Weighted cluster bounds for the Kondo–Heisenberg model on a two-dimensional net with four-rings, hexagons and three sites per cell at n = 1

Spin-½ electrons move on an infinite two-dimensional lattice with sites A, B and C in each cell. Each site i also has a localized spin ½, labelled i′. Each cell's bonds, with the far end's cell offset in brackets, are of four types:
  α: A–B, A–B(1,1)
  β: A–C
  γ: A–A(1,0)
  δ: C–C(1,0)
Coordination numbers are 5 for A, 2 for B, and 3 for C.

  H = Σ_bonds [−t T_ij + J′ S_i′·S_j′] + Σ_sites J_K S_i·S_i′,

with T_ij = Σ_σ (c†_iσ c_jσ + h.c.) and S_i the spin at i. Here t = 1, J′ = 0.5 and J_K = 6. There is n = 1 electron per site, and e is the ground-state energy per site. How well do clusters of 2 to 5 sites bound e from below?

Bounds are rounded outwards (lower ones down, upper ones up), and levels are rounded down unless marked “about”. Unless stated otherwise, gaps and percentages come from the printed numbers.

Single bonds. Sharing each site's terms equally among its bonds writes H as a sum of two-site operators h.
  α, 2 per cell (1 = A, 2 = B): h = −T_12 + 0.5 S_1′·S_2′ + 1.2 S_1·S_1′ + 3 S_2·S_2′. With N = 0 to 4 electrons the lowest levels are −0.375, −2.6446, −3.6194, −2.6446 and −0.375.
  β, 1 per cell (1 = A, 2 = C): h = −T_12 + 0.5 S_1′·S_2′ + 1.2 S_1·S_1′ + 2 S_2·S_2′. The levels are −0.375, −2.0201, −3.0670, −2.0201 and −0.375.
  γ, 1 per cell (1 = A, 2 = A): h = −T_12 + 0.5 S_1′·S_2′ + 1.2(S_1·S_1′ + S_2·S_2′). The levels are −0.375, −0.425 − 0.15√61 ≥ −1.5966, −2.7282, −0.425 − 0.15√61 ≥ −1.5966 and −0.375.
  δ, 1 per cell (1 = C, 2 = C): h = −T_12 + 0.5 S_1′·S_2′ + 2(S_1·S_1′ + S_2·S_2′). The levels are −0.375, −0.625 − 0.25√37 ≥ −2.1457, −3.5005, −0.625 − 0.25√37 ≥ −2.1457 and −0.375.
The minima add, so e ≥ [2 × (−3.6194) − 3.067 − 2.7282 − 3.5005]/3 = −5.5115.

Upper bounds come from trial states. Uncorrelated sites, filled at random so as to minimize just the on-site terms, have energy −4.5. A Fermi sea among frozen local spins (hardly any net spin) gives e ≤ −2.4612. Separate strips holding 4/5 of the bonds, in matrix-product states of bond dimension 120, give e ≤ −4.6701. A gap is the distance from a lower bound to −4.6701, relative to the energy −4.5 + 4.6701 = 0.1701 gained over the uncorrelated sites.

Anderson's clusters. Averaging a ground state over the lattice's symmetries keeps its energy and gives equivalent terms equal means. So if a cluster operator h has the same total coefficient, for each type of term, as one cell of H, then 3e = ⟨h⟩, which is at least the lowest level λ of h over all sectors of particle number and Sᶻ. Particle–hole symmetry makes a chemical potential unnecessary. A cluster's means refer to the lowest state of h, or to a mixture if there are several. Several clusters (I, II, …) may share h, and then their λ add. In equal sharing, each of them counts once for every symmetric copy that it has per cell. The table gives the lower bound on e when each total is shared equally, and when the shares are optimized. Sites are named by position, so B10 is site B of cell (1,0).
row | sites | shape | bonds | largest sector | equal weights | optimized | gap | seconds
(a) | A00 B00 C00; A00 C00 A10; A00 C00 C10 | path; path; path | 1α 1β; 1β 1γ; 1β 1δ | 56 | −5.3944 | −5.1459 | 280% | 0.2
(b) | A00 C00 C10; A00 B00 A10 | path; path | 1β 1δ; 1α 1γ | 56 | −5.1763 | −5.0028 | 196% | 0.1
(c) | A00 C00 A10 C10; A00 B00 C00 A10 | 4-ring; star | 2β 1γ 1δ; 1α 1β 1γ | 346 | −5.3121 | −4.9382 | 158% | 0.5
(d) | A00 C00 A10 C10; A00 B00 A11 B11 | 4-ring; path | 2β 1γ 1δ; 3α | 346 | −5.1604 | −4.9297 | 153% | 0.5
(e) | A00 B00 C00 A10 C10 | 4-ring, one dangling site | 1α 2β 1γ 1δ | 2252 | −5.0112 | −4.9303 | 153% | 2
With equal weights (c) loses to some smaller cluster. Optimized, (b) with 3 sites beats every equal-weight row.

Number the sites as listed, from 1. Row (a) has bonds α 12, β 13 in I, β 12, γ 13 in II and β 12, δ 23 in III. Its optimized weights round to
  h on I = −2 T_12 − 0.22 T_13 + 1.99 S_1·S_1′ + 6 S_2·S_2′ − 0.01 S_3·S_3′ + S_1′·S_2′ + 0.1 S_1′·S_3′.
  h on II = −0.3 T_12 − T_13 + 3.62 S_1·S_1′ + 0.4 S_3·S_3′ + 0.14 S_1′·S_2′ + 0.5 S_1′·S_3′.
  h on III = −0.48 T_12 − T_23 − 0.01 S_1·S_1′ + 5.69 S_2·S_2′ + 0.32 S_3·S_3′ + 0.26 S_1′·S_2′ + 0.5 S_2′·S_3′.
With 0, 1, 2, … electrons the lowest levels are about −0.75, −5.36, −7.021, −7.023, −7.021, −5.36, −0.75 on I; −0.38, −3.09, −3.553, −3.556, −3.553, −3.09, −0.38 on II; −0.41, −4.55, −4.865, −4.866, −4.865, −4.55, −0.41 on III. The proved minima give e ≥ [−7.0235 − 3.5556 − 4.8660]/3 ≥ −5.1484. A separate certificate, not shown, has less rounded coefficients, and its own minima over all particle numbers give −5.1459.

Row (b) has bonds β 12, δ 23 in I and α 12, γ 13 in II. Its optimized weights round to
  h on I = −T_12 − T_23 + 0.21 S_1·S_1′ + 5.96 S_2·S_2′ + 0.04 S_3·S_3′ + 0.5 S_1′·S_2′ + 0.5 S_2′·S_3′.
  h on II = −2 T_12 − T_13 + 5.87 S_1·S_1′ − 0.08 S_3·S_3′ + 6 S_2·S_2′ + S_1′·S_2′ + 0.5 S_1′·S_3′.
The levels are about −0.50, −4.90, −5.20, −5.264, −5.20, −4.90, −0.50 on I; −0.81, −6.00, −9.724, −9.747, −9.724, −6.00, −0.81 on II. The proved minima give e ≥ [−5.2640 − 9.7471]/3 = −5.0037. A separate certificate with less rounded coefficients gives −5.0028.

Row (c) has bonds β 12 34, γ 13, δ 24 in I and α 12, β 13, γ 14 in II. Its optimized weights round to
  h on I = −0.54(T_12 + T_34)/2 − 0.01 T_13 − T_24 − 0.01(S_1·S_1′ + S_3·S_3′)/2 + 5.96(S_2·S_2′ + S_4·S_4′)/2 + 0.3(S_1′·S_2′ + S_3′·S_4′)/2 + 0.5 S_2′·S_4′.
  h on II = −2 T_12 − 0.46 T_13 − 0.99 T_14 + 5.99 S_1·S_1′ + 0.02 S_4·S_4′ + 6 S_2·S_2′ + 0.04 S_3·S_3′ + S_1′·S_2′ + 0.2 S_1′·S_3′ + 0.5 S_1′·S_4′.
The levels are about −0.42, −2.97, −4.835, −4.841, −4.846, −4.841, −4.835, −2.97, −0.42 on I; −0.83, −6.06, −9.85, −9.949, −9.974, −9.949, −9.85, −6.06, −0.83 on II. The proved minima give e ≥ [−4.8461 − 9.9741]/3 ≥ −4.9401. A separate certificate with less rounded coefficients gives −4.9382.

Row (d) has bonds β 12 34, γ 13, δ 24 in I and α 12 14 34 in II. In its certificate, h is the sum over rows of the coefficient times the average of the operators.
operators | equal share | mean at equal shares (uncertified) | optimized coefficient, rounded
T_ij on α bonds, total −2:
  II: T_12 | 1/3 | 0.44 | −0.12
  II: T_14 | 1/3 | 0.43 | −1
  II: T_34 | 1/3 | 0.44 | −0.88
S_i·S_i′ on A, total 6:
  I: S_1·S_1′, S_3·S_3′ | 1/3 | −0.27 | 5.12
  II: S_1·S_1′ | 1/3 | −0.68 | 0.84
  II: S_3·S_3′ | 1/3 | −0.71 | 0.04
S_i·S_i′ on B, total 6:
  II: S_2·S_2′ | 1/2 | −0.71 | −0.01
  II: S_4·S_4′ | 1/2 | −0.68 | 6.01
S_i′·S_j′ on α bonds, total 1:
  II: S_1′·S_2′ | 1/3 | −0.09 | 0.07
  II: S_1′·S_4′ | 1/3 | −0.09 | 0.5
  II: S_3′·S_4′ | 1/3 | −0.10 | 0.43
The terms that leave no choice add −(T_12 + T_34)/2 − T_13 − T_24 + 6(S_2·S_2′ + S_4·S_4′)/2 + 0.5(S_1′·S_2′ + S_3′·S_4′)/2 + 0.5 S_1′·S_3′ + 0.5 S_2′·S_4′ on I.
The levels are about −0.81, −3.38, −5.69, −7.52, −9.123, −7.52, −5.69, −3.38, −0.81 on I; −0.50, −4.94, −5.59, −5.665, −5.668, −5.665, −5.59, −4.94, −0.50 on II. The proved minima give e ≥ [−9.1227 − 5.6676]/3 = −4.9301. A separate certificate with less rounded coefficients gives −4.9297. Equal weights let ⟨S_1·S_1′⟩ in I exceed ⟨S_3·S_3′⟩ in II by 0.44, and the optimum brings both to about −0.65.

Reweighting (d) gains 0.2307, or 47% of its gap at equal weights. By the unrounded bounds of separate runs, reweighting only S_i·S_i′ with S_i′·S_j′ gives 88% of that gain and only T_ij gives under 1%.

The gap 0.2596 of (d) splits among the terms of H by the difference of their uncertified means:
term | coefficient per site | mean in the bound | in the best trial state | part of the gap
T_ij on α bonds | −2/3 | 0.5152 | 0.1253 | 0.260
T_ij on β bonds | −1/3 | 0.2441 | 0.2443 | −0.00007
T_ij on γ bonds | −1/3 | 0.7154 | 0.2454 | 0.157
T_ij on δ bonds | −1/3 | 0.5799 | 0.2475 | 0.111
S_i·S_i′ on A | 2 | −0.6493 | −0.7036 | −0.109
S_i·S_i′ on B | 2 | −0.6565 | −0.7380 | −0.163
S_i·S_i′ on C | 2 | −0.6782 | −0.7150 | −0.074
S_i′·S_j′ on α bonds | 1/3 | −0.1256 | −0.0209 | 0.035
S_i′·S_j′ on β bonds | 1/6 | −0.0463 | −0.0413 | 0.001
S_i′·S_j′ on γ bonds | 1/6 | −0.1916 | −0.0414 | 0.025
S_i′·S_j′ on δ bonds | 1/6 | −0.1412 | −0.0415 | 0.017

Result: −4.9297 ≤ e ≤ −4.6701, a gap of 153%. The lower bound comes from the separate certificate for row (d).